Density-matrix bounds for H₂CNCN as C1–N1–C2 bends, (4e, 4o)

The model geometry is planar Cs, with these bond lengths in Å: C1–N1 1.23; C2–N1 1.30; C2–N2 1.15; C1–H1 1.08; C1–H2 1.09. Angles: N1–C2–N2 180°, C2–N1–C1 135°, H1–C1–N1 119°, H2–C1–N1 124°. Dihedral: C2–N1–C1–H1 180°. From there the angle C1–N1–C2 is set to θ = 90°, 105°, 120°, 135°, 150°, 165° and 180°, the two arms turning rigidly in the molecular plane. At each point H is the Coulomb Hamiltonian of 4 electrons in the 4 natural orbitals of a ¹A′ CASSCF/cc-pVDZ solution, with 12 inner orbitals (12 a′) kept full. This finite model is defined by its integrals in double precision, and its lower bounds say nothing about the continuum.

Orbitals at 135° (Cs labels; main atomic weights):
1 (a″): π(C–N); C2 2p 40%, N1 2p 27%, N2 2p 24%
2 (a″): π(C1–N1, C2–N2); C1 2p 33%, N1 2p 30%, N2 2p 26%
3 (a″): π*(C1–N1, C2–N2); C1 2p 45%, N2 2p 24%, N1 2p 19%
4 (a″): π*(C–N); C2 2p 39%, N2 2p 25%, N1 2p 23%

E(θ) is H's lowest singlet eigenvalue, in millihartree (mEh) from −185.755 hartree. The correlation energy will mean its depth below the restricted Hartree–Fock solution of H that is reached from Φ, the closed-shell determinant of these orbitals with most weight in that state. How do the lower bounds hold up along this path, and do MP2 or coupled cluster fall below them?

Energy bounds are rounded outwards (lower ones down, upper ones up), and MP2, CCSD and CCSD(T) energies towards E. The bounds' gaps, and the percentages that follow, come from the printed numbers, and are rounded up where marked ≤.

⟨H⟩ is linear in the one- and two-electron density matrices (the moments), so its minimum under conditions that every state obeys is a lower bound, here certified in interval arithmetic. The minimizing moments are called the optimum. With annihilators a, occupations n = a†a and their total N, ⟨B†B⟩ ≥ 0 for any linear combination B of monomials aa (D), a†a† (Q) or a†a (G). For aaa (T1) or a†aa (T2), the three-electron terms cancel in ⟨B†B + BB†⟩ ≥ 0. The moments are spin-invariant, and obey the sum rules ⟨X(N − 4)⟩ = ⟨XS_z⟩ = 0 for X = 1 or a†a.

Full CI gives the trial state Ψ (¹A′), which is numerically exact, so the gaps below are the lower bounds' own slack.
θ | natural occupations | weight of Φ | correlation energy | E ≤
90° | 1.95 1.92 0.08 0.05 | 0.94 | 55.8 | −6.625
105° | 1.95 1.92 0.08 0.05 | 0.93 | 56.7 | −51.884
120° | 1.95 1.91 0.09 0.05 | 0.93 | 57.7 | −63.957
135° | 1.95 1.91 0.09 0.05 | 0.93 | 58.4 | −59.072
150° | 1.95 1.91 0.10 0.05 | 0.93 | 58.9 | −47.341
165° | 1.95 1.91 0.10 0.05 | 0.93 | 59.2 | −36.462
180° | 1.95 1.91 0.10 0.05 | 0.93 | 59.2 | −31.825

Lower bounds, with each gap as a share of the correlation energy:
θ | DQ | DQG | DQG+T1 | DQG+T1+T2
90° | −31.0 (44%) | −8.198 (2.8%) | −6.654 (0.052%) | −6.626 (≤ 0.0018%)
105° | −78.6 (47%) | −53.669 (3.1%) | −51.915 (0.055%) | −51.885 (≤ 0.0018%)
120° | −92.2 (49%) | −65.795 (3.2%) | −63.987 (0.052%) | −63.958 (≤ 0.0018%)
135° | −88.5 (50%) | −60.928 (3.2%) | −59.103 (0.053%) | −59.073 (≤ 0.0018%)
150° | −77.6 (51%) | −49.213 (3.2%) | −47.372 (0.053%) | −47.342 (≤ 0.0017%)
165° | −67.2 (52%) | −38.348 (3.2%) | −36.493 (0.052%) | −36.463 (≤ 0.0017%)
180° | −62.7 (52%) | −33.718 (3.2%) | −31.856 (0.052%) | −31.826 (≤ 0.0017%)
mean seconds | 0.01 | 0.02 | 0.02 | 0.07

Next is the DQG optimum, uncertified. An eigenvalue is the least value of a condition's mean square over B with coefficients of norm 1 (– if above −10⁻⁵).
θ | DQG gap | largest difference from Ψ's occupations | T1 eigenvalue | T2 eigenvalue | gap closed by T1
90° | 1.573 | 0.0034 | −0.0054 | −0.0093 | 98%
105° | 1.785 | 0.0028 | −0.0061 | −0.011 | 98%
120° | 1.838 | 0.0034 | −0.0064 | −0.011 | 98%
135° | 1.856 | 0.0039 | −0.0065 | −0.011 | 98%
150° | 1.872 | 0.0042 | −0.0065 | −0.011 | 98%
165° | 1.886 | 0.0043 | −0.0065 | −0.011 | 98%
180° | 1.893 | 0.0043 | −0.0065 | −0.011 | 98%

At 90°, Ψ has the leading weights |2200⟩ 0.936, |2020⟩ 0.022, |1111⟩ 0.021 (digits are occupations of that point's natural orbitals, in order). The DQG optimum violates T1, for example on orbitals 2 [π(C1–N1)], 3 [π*(C1–N1)] and 4 [π*(C2–N1, C2–N2)]. Take B₁ = a₄↑a₃↓a₂↑ and B₂ = a₄↑a₃↑a₂↓ (braces are anticommutators).
rounded mean of | Ψ | DQG
{B₁†, B₁} = n₂↑n₃↓n₄↑ + (1−n₂↑)(1−n₃↓)(1−n₄↑) = 1 − n₂↑ − n₃↓ − n₄↑ + n₂↑n₃↓ + n₂↑n₄↑ + n₃↓n₄↑ | 0.0087 | 0.0023
{B₂†, B₂} = n₂↓n₃↑n₄↑ + (1−n₂↓)(1−n₃↑)(1−n₄↑) | 0.0006 | 0.0003
{B₁†, B₂} = [n₄↑ + (1−n₄↑)]a†₂↑a†₃↓a₃↑a₂↓ = a†₂↑a†₃↓a₃↑a₂↓ | 0.0021 | 0.0044
In the last column the cross term's size exceeds the Cauchy–Schwarz limit √(0.0023×0.0003) = 0.0008. For B = B₁ − B₂, ⟨B†B + BB†⟩ = 0.0023 + 0.0003 − 2×0.0044 = −0.0062, against 0.0051 in Ψ. Alone, this 2×2 block gives E ≥ −8.028, closing 11% of the gap.

At 135°, Ψ has the leading weights |2200⟩ 0.930, |1111⟩ 0.026, |2020⟩ 0.026. The DQG optimum violates T1, for example on orbitals 1 [π(C–N)], 2 [π(C1–N1, C2–N2)] and 4 [π*(C–N)]. Take B₁ = a₄↑a₂↑a₁↓ and B₂ = a₄↓a₂↑a₁↑.
rounded mean of | Ψ | DQG
{B₁†, B₁} = n₁↓n₂↑n₄↑ + (1−n₁↓)(1−n₂↑)(1−n₄↑) = 1 − n₁↓ − n₂↑ − n₄↑ + n₁↓n₂↑ + n₁↓n₄↑ + n₂↑n₄↑ | 0.009 | 0.001
{B₂†, B₂} = n₁↑n₂↑n₄↓ + (1−n₁↑)(1−n₂↑)(1−n₄↓) | 0.001 | 0.000
{B₁†, B₂} = [n₂↑ + (1−n₂↑)]a†₁↓a†₄↑a₄↓a₁↑ = a†₁↓a†₄↑a₄↓a₁↑ | 0.003 | 0.005
In the last column B₂ has a mean square of about zero, which by Cauchy–Schwarz leaves no room for such a cross term. For B = B₁ − B₂, ⟨B†B + BB†⟩ = 0.001 + 0.000 − 2×0.005 = −0.009, against 0.004 in Ψ. Alone, this 2×2 block gives E ≥ −60.131, closing 43% of the gap.

At 180°, where the DQG gap is largest in mEh, Ψ has the leading weights |2200⟩ 0.928, |2020⟩ 0.028, |1111⟩ 0.027. The DQG optimum violates T1, for example on orbitals 1 [π(C–N)], 2 [π(C1–N1, C2–N2)] and 4 [π*(C–N)]. Take B₁ = a₄↑a₂↑a₁↓ and B₂ = a₄↓a₂↑a₁↑.
rounded mean of | Ψ | DQG
{B₁†, B₁} = n₁↓n₂↑n₄↑ + (1−n₁↓)(1−n₂↑)(1−n₄↑) = 1 − n₁↓ − n₂↑ − n₄↑ + n₁↓n₂↑ + n₁↓n₄↑ + n₂↑n₄↑ | 0.009 | 0.001
{B₂†, B₂} = n₁↑n₂↑n₄↓ + (1−n₁↑)(1−n₂↑)(1−n₄↓) | 0.001 | 0.000
{B₁†, B₂} = [n₂↑ + (1−n₂↑)]a†₁↓a†₄↑a₄↓a₁↑ = a†₁↓a†₄↑a₄↓a₁↑ | 0.003 | 0.005
In the last column B₂ has a mean square of about zero, which by Cauchy–Schwarz leaves no room for such a cross term. For B = B₁ − B₂, ⟨B†B + BB†⟩ = 0.001 + 0.000 − 2×0.005 = −0.009, against 0.004 in Ψ. Alone, this 2×2 block gives E ≥ −32.884, closing 44% of the gap.

MP2, CCSD (iterated from the CISD amplitudes) and CCSD(T) are floating-point values for the same H, on the restricted Hartree–Fock solution that Φ relaxes to.
θ | HOMO–LUMO gap (hartree) | MP2 | CCSD | CCSD(T)
90° | 0.59 | 17.8 | −6.41 | −6.543
105° | 0.59 | −27.0 | −51.715 | −51.827
120° | 0.58 | −38.7 | −63.811 | −63.913
135° | 0.57 | −33.4 | −58.939 | −59.036
150° | 0.57 | −21.5 | −47.216 | −47.310
165° | 0.56 | −10.5 | −36.342 | −36.433
180° | 0.56 | −5.9 | −31.707 | −31.797
All the values shown lie above the upper bounds, and so above E.

One point's lower bound and another's upper bound enclose E(180°) − E(120°), which the trial energies put at 32.132.
conditions | at least | at most | width over that
DQG | −33.718 − (−63.957) = 30.239 | −31.825 − (−65.795) = 33.97 | 12%
DQG+T1 | −31.856 − (−63.957) = 32.101 | −31.825 − (−63.987) = 32.162 | 0.19%
DQG+T1+T2 | −31.826 − (−63.957) = 32.131 | −31.825 − (−63.958) = 32.133 | 0.0062%
DQG proves that 120° is the lowest of these points in this orbital space, whereas DQ cannot rule out 105°, 135°, 150° or 165°.